Moment hierarchy for the spin-5/2 Heisenberg model on a bond-depleted simple cubic lattice, J = (1, 1, 0.5)

Spins 5/2 sit on an infinite simple cubic lattice with 2/9 of its bonds removed. Its 3D cell has three sites (A1, A2, B), and B(1,−1,0) is B shifted by (1,−1,0) cells. Each cell's seven bonds form three symmetry classes:
class 1, J₁ = 1: A1–B, A1–B(1,−1,0), A2–B, A2–B(1,−1,0) (making one-dimensional strands)
class 2, J₂ = 1: A1–A2(1,0,−1), A1–A2(0,1,−1) (making chains)
class 3, J₃ = 0.5: A1–A2(0,0,−1) (making dimers)
H = Σ J Sᵢ·Sⱼ counts each bond once, with ħ = 1. Bound the ground-state energy per site, e.

Bounds and proved ranges are rounded outwards (lower ends down, upper ends up). Gaps and percentages come from the printed numbers.

Let c₁, c₂, c₃ be the means of ⟨S·S⟩ over each class. Then e = (4/3)c₁ + (2/3)c₂ + (1/6)c₃. Squares give a first bound. Their four-spin terms cancel by S×S = iS, and an unbonded pair is given its extreme S·S.
Let S be A1's spin, and L₁ the sum over B, B(1,−1,0), L₂ the sum over A2(1,0,−1), A2(0,1,−1) and L₃ the spin of A2(0,0,−1). For U = −11.79 S − 2.5 L₁ − 2.36 L₂ − 1.15 L₃ + iS×(L₁ + 0.94 L₂ + 0.46 L₃) and V = 29.48 + S·(L₁ + 0.94 L₂ + 0.46 L₃),
  0 ≤ U†·U + V² = 2085.356275 + 135.49 S·L₁ + 127.916 S·L₂ + 63.8158 S·L₃ + 15L₁² + 28.25 L₁·L₂ + 13.8 L₁·L₃ + 13.3011 L₂² + 12.995 L₂·L₃ + 3.174 L₃².
On average S·L₁ = 2c₁, S·L₂ = 2c₂, S·L₃ = c₃, L₁² ≤ 30, L₁·L₂ ≤ 25, L₁·L₃ ≤ 12.5, L₂² ≤ 30, L₂·L₃ ≤ 12.5 and L₃² = 8.75, so 270.98 c₁ + 255.832 c₂ + 63.8158 c₃ ≥ −4003.349275.
Let S be B's spin, and L₁ the sum over A1, A1(−1,1,0), A2, A2(−1,1,0). For U = −11S − 2.5 L₁ + iS×L₁ and V = 27.5 + S·L₁,
  0 ≤ U†·U + V² = 1815 + 126S·L₁ + 15L₁².
On average S·L₁ = 4c₁ and L₁² ≤ 110, so 504c₁ ≥ −3465.
Multiplying by 0.002606 and 0.001244 and adding gives e ≥ −14.74319 + R, with the remainder R = 0.00019 c₁ − 0.00004 c₂ + 0.00037 c₃ (rounded away from zero). Since c₁ ≥ −35/4, c₂ ≤ 25/4 and c₃ ≥ −35/4, R ≥ −0.00515. So e ≥ −14.7484.

Any state bounds e from above. These repeat a unit along the given cell vectors, perhaps with commuting or disjoint gates on top, so that interval arithmetic can evaluate them on the infinite lattice.
optimized unit | repeated by | e ≤
six unentangled spins | (1,0,0) (0,1,0) (0,0,2) | −13.5416
six spins with 14 commuting gates exp(−iθSᶻSᶻ), one a bond, in local axes | (1,0,0) (0,1,0) (0,0,2) | −14.1558
four 6-site clusters | (2,0,0) (1,−2,0) (0,0,2) | −13.9186
four 6-site clusters joined by twelve 2-site gates | (2,0,0) (1,−2,0) (0,0,2) | −14.0982

The matrix ⟨P†Q⟩ over any list of operators is positive semidefinite in every state. A ground state averaged over symmetries keeps its energy, so entries can be equated under translations and 4 point operations, and many vanish or coincide by spin symmetries and time reversal. Optimizing over the remaining entries, or moments, is a semidefinite program, whose dual certificate is verified in interval arithmetic. Lists are centred on A1 and B, with 1 included, and reach is the sum of an operator's sites' distances from the centre, in bonds. For example, with A1, B, A2(1,0,−1) as sites 0 to 2, the matrix's real part, summed over components, includes
P \ Q | S₀ | S₁ | S₂ | iS₀×S₁ | iS₀×S₂
S₀ | 35/4 | c₁ | c₂ | −c₁ | −c₂
S₁ | c₁ | 35/4 | ⟨S₁·S₂⟩ | c₁ | 0
S₂ | c₂ | ⟨S₁·S₂⟩ | 35/4 | 0 | c₂
iS₀×S₁ | −c₁ | c₁ | 0 | 1225/16 − c₁ − ⟨(S₀·S₁)²⟩ | (35/4)⟨S₁·S₂⟩ − Re⟨(S₀·S₁)(S₀·S₂)⟩
iS₀×S₂ | −c₂ | 0 | c₂ | (35/4)⟨S₁·S₂⟩ − Re⟨(S₀·S₁)(S₀·S₂)⟩ | 1225/16 − c₂ − ⟨(S₀·S₂)²⟩

rung | operators added (how many at each centre) | moments | e ≥ | relative gap to −14.1558 | uncertified c₁, c₂, c₃ | seconds
1 | Sᵢ to reach 1 (6+5) | 11 | −18.9584 | 34% | −8.75, −8.75, −8.75 | <0.1
2 | Sᵢ to reach 2 (20+17) | 59 | −18.9584 | 34% | −8.75, −8.75, −8.75 | <0.1
3 | Sᵢ·Sⱼ on bonds to reach 3 (23+20) | 161 | −18.9584 | 34% | −8.75, −8.75, −8.75 | <0.1
4 | Sᵢ×Sⱼ on bonds to reach 3 (23+20) | 339 | −14.5925 | 3.1% | −6.79, −6.72, −6.31 | 0.1
5 | rank-2 SᵢSⱼ on bonds to reach 3 (23+20) | 339 | −14.5786 | 3.0% | −6.79, −6.72, −6.31 | 0.2
6 | products of spins two steps apart to reach 2 (72+54) | 1119 | −14.4075 | 1.8% | −6.71, −6.66, −6.17 | 1
7 | three-spin products to reach 2 (40+24) | 1202 | −14.4032 | 1.7% | −6.70, −6.65, −6.17 | 2
8 | Sᵢ to reach 4 (105+97); Sᵢ×Sⱼ on bonds to reach 5 (70+62) | 4240 | −14.3331 | 1.3% | −6.67, −6.62, −6.14 | 25
Rank 2 is the symmetric traceless part of the tensor product, and pairs two steps apart get all three products. Three-spin products live on connected triples, as Sᵢ(Sⱼ·Sₖ) and Sᵢ·(Sⱼ×Sₖ). The levels of a two-arm star require 2c₂ ≥ −15, but rungs 1, 2 and 3 have −17.50, −17.50 and −17.50. Rung 4 has −13.44.

Starting from rung 7's −14.4032, each group of operators is either dropped or extended by one shell, and the extensions' gains were used to choose rung 8:
operators | e ≥ if dropped | next reach (how many) | moments | e ≥ if extended
Sᵢ | −14.6721 | 3 (51+47) | 1575 | −14.3826
Sᵢ·Sⱼ on bonds | −14.4212 | 5 (70+62) | 1917 | −14.4022
Sᵢ×Sⱼ on bonds | −14.4734 | 5 (70+62) | 2629 | −14.3887
rank-2 SᵢSⱼ on bonds | −14.4033 | not run | – | –
products of spins two steps apart | −14.4931 | not run | – | –
three-spin products | −14.4075 | 3 (112+88) | 2172 | −14.3914
Dropping Sᵢ costs most, 0.2689 or 109% of that rung's gap. Of the extensions that were run, that of Sᵢ gains most, 0.0206 or 8.3% of that rung's gap. Adding Sᵢ×Sⱼ on bonds gained 4.3659 at first, but only 0.0702 of that is lost by dropping them now.

Rung 8 raises the −14.7484 worked out above to −14.3331, with a separate certificate that isn't printed. So −14.3331 ≤ e ≤ −14.1558, which is 0.6142 to 0.7915 below the unentangled state's −13.5416. Quantum Monte Carlo on 1152 sites at temperature 1/20 gives an uncertified −14.2790 ± 0.0024, 31% of the way from the lower bound to the upper. Minimizing and maximizing a mean under rung 7 and e ≤ −14.1558 bounds it too.
symmetry-averaged mean | rung 8, uncertified | best trial state | proved range
c₁ | −6.672 | −6.569 | −6.824 to −6.367
c₂ | −6.620 | −6.535 | −7.003 to −6.004
c₃ | −6.144 | −6.241 | −7.080 to −4.228
S·S on A1–A2 (2 steps) | 6.068 | not run | ≥ 5.080
S·S on A1–A1(1,0,0) (2 steps) | 5.836 | not run | 3.858 to 6.237
S·S on A1–B(1,0,0) (3 steps) | −5.826 | not run | −6.861 to −3.416
S·S on A1–A1(0,0,1) (3 steps) | −5.836 | not run | not run
S·S on A1–A2(1,0,0) (4 steps) | 5.809 | not run | not run

At other values of J₃, rung 7 and a state with commuting gates, its repeating unit and angles chosen afresh for each row, give these bounds, beside the rung's uncertified means:
J₃ | e ≥ | e ≤ | relative gap | c₁ | c₂ | c₃ | S·S on A1–A2
−0.1 | −13.6332 | −13.3382 | 2.2% | −6.72 | −6.72 | 5.78 | 6.07
0.1 | −13.6144 | −13.3392 | 2.1% | −6.72 | −6.71 | −5.45 | 6.07
0.3 | −13.9986 | −13.7435 | 1.9% | −6.71 | −6.68 | −5.96 | 6.09
0.7 | −14.8198 | −14.5754 | 1.7% | −6.70 | −6.62 | −6.32 | 6.10
0.9 | −15.2459 | −15.0015 | 1.6% | −6.69 | −6.59 | −6.45 | 6.10
1.3 | −16.1209 | −15.8707 | 1.6% | −6.67 | −6.52 | −6.66 | 6.08